Quantum bond vibrations in a C₁₈H₁₄ skeleton with one four-membered ring and two six-membered rings

In a Su–Schrieffer–Heeger model without Coulomb terms, 18 π electrons in all, each of spin ½, move on 18 carbon atoms, bonded along 1–2–3–4–5–6–7–8–9–10–11–12–13–14–15–16–13, 5–10, 8–17–18, 9–14. The one-electron matrix h has −t on each of the 20 bonds, and each t is the coordinate of its own untruncated oscillator, with the potential (t − 1)²/κ and the quantum ω. In units of an unstrained bond's hopping, κ = 1 and ω = 0.1. Enclose the ground energy E, counted from the free oscillators' zero-point energy.

Bounds are rounded outwards (lower ones down, upper ones up), and both terms of a bond's energy are rounded so as to lower it. The tables' gaps come from the printed numbers.

At t = 1, det(x + h) = x¹⁸ − 20x¹⁶ + 160x¹⁴ − 665x¹² + 1558x¹⁰ − 2083x⁸ + 1525x⁶ − 542x⁴ + 68x² − 1. The occupied Hückel levels are −2.527, −2.086, −1.792, −1.534, −1.259, −1.073, −0.855, −0.460, −0.130, which before rounding give −23.433. A Lewis structure that doubles 1–2, 3–4, 5–10, 6–7, 8–9, 11–12, 13–16, 14–15, 17–18, at t = 2, gives E ≤ −9·3 = −27.

At any geometry the electrons' energy is at least −tr|X|, with X = h − μ, and tr|X| ≤ tr(A + XA⁻¹X)/2 for every matrix A > 0. That is quadratic in the t's, so H lies above a set of softened harmonic oscillators. For μ = 0 and a diagonal A, each atom adds −A/2. A bond gains −ct², with c the mean of 1/A on its two atoms, and its ground energy is −c/(1 − κc) + (ω/2)(√(1 − κc) − 1).
A = 2.5, as in McClelland's bound, gives E ≥ −18·1.25 − 20(0.6667 + 0.0113) = −36.06. Better, take A = 1.9 on the two atoms with one bond, 2.4 on the ten atoms with two bonds and 2.8 on the six atoms with three bonds:
two bonds of type 1–2: c = 215/456, 1 − κc = 241/456, energy −0.8922 − 0.0137
five bonds of type 2–2: c = 5/12, 1 − κc = 7/12, energy −0.7143 − 0.0119
eight bonds of type 2–3: c = 65/168, 1 − κc = 103/168, energy −0.6311 − 0.0109
five bonds of type 3–3: c = 5/14, 1 − κc = 9/14, energy −0.5556 − 0.01
So E ≥ −(2·1.9 + 10·2.4 + 6·2.8)/2 − 2·0.9059 − 5·0.7262 − 8·0.642 − 5·0.5656 = −35.7068.

From above, relaxing the bonds to t = 1 + κp, with p the bond order, moves the levels to −3.88, −3.20, −2.86, −2.50, −2.11, −1.72, −1.56, −1.13, −0.65, at an elastic cost of 7.963. From the unrounded levels, that determinant gives E ≤ −31.230, and mixing in states with one phonon and one electron–hole pair gives E ≤ −31.306 (50 ms). The unrounded levels' HOMO–LUMO gap goes from 0.260 to 1.292. The tables give upper minus lower bound relative to the upper bound's gain over Hückel, here 7.873. The choice A = |X|, with μ at the Fermi level, makes the inequality exact at one geometry. At the relaxed one its diagonal is 1.80, 2.28, 2.12, 2.14, 2.40, 2.12, 2.14, 2.37, 2.45, 2.44, 2.11, 2.20, 2.28, 2.22, 2.03, 2.01, 2.27, 1.82. The first two rows are worked above, and the last bound is a separate certificate with a full matrix A.
A | E ≥ | gap
a number | −36.06 | 60%
by number of bonds | −35.7068 | 56%
|X| with every t ≈ 1.58 | no bound: the oscillators are unstable | undefined
|X| at the relaxed geometry | no bound: the oscillators are unstable | undefined
optimized (50 ms) | −31.615 | 3.9%

The optimized A leaves frequencies of 0.15 to 0.82 times ω. Against the determinant it loses 0.385, 2.7% of that in the potential's minimum and 97.3% in zero-point energy, while the phonon admixture gains 0.076. Uncertified:
bonds | Hückel p | relaxed t | mean t in the lower bound
1–2 | 0.86 | 1.93 | 1.92
2–3 | 0.49 | 1.36 | 1.37
3–4 | 0.77 | 1.87 | 1.85
4–5 | 0.48 | 1.37 | 1.39
5–6 | 0.64 | 1.71 | 1.67
5–10, 8–9 | 0.47 | 1.46 | 1.47
6–7 | 0.63 | 1.57 | 1.60
7–8 | 0.65 | 1.72 | 1.68
8–17 | 0.44 | 1.34 | 1.35
9–10 | 0.47 | 1.52 | 1.51
9–14 | 0.63 | 1.61 | 1.60
10–11 | 0.64 | 1.61 | 1.59
11–12 | 0.60 | 1.67 | 1.66
12–13 | 0.69 | 1.65 | 1.64
13–14 | 0.60 | 1.67 | 1.60
13–16 | 0.18 | 1.09 | 1.15
14–15 | 0.20 | 1.11 | 1.17
15–16 | 0.91 | 1.97 | 1.90
17–18 | 0.88 | 1.94 | 1.92

one change | range of relaxed t | E ≥, relaxed A | E ≥, optimized A | E ≤ | gap
ω = 0.03 | as above | unstable | −31.349 | −31.253 | 1.2%
ω = 0.3 | as above | unstable | −32.337 | −31.439 | 11%
ω = 0.5 | as above | unstable | −33.018 | −31.553 | 18%
ω = 1 | as above | unstable | −34.587 | −31.784 | 34%
κ = 0.1 | 1.02 to 1.09 | −24.266 | −24.264 | −24.207 | 7.4%
κ = 0.2 | 1.03 to 1.19 | −25.088 | −25.085 | −24.984 | 6.5%
κ = 0.3 | 1.04 to 1.28 | −25.906 | −25.902 | −25.764 | 5.9%
κ = 1.2 | 1.10 to 2.17 | unstable | −33.258 | −32.911 | 3.7%
κ = 1.5 | 1.11 to 2.47 | unstable | −35.737 | −35.335 | 3.4%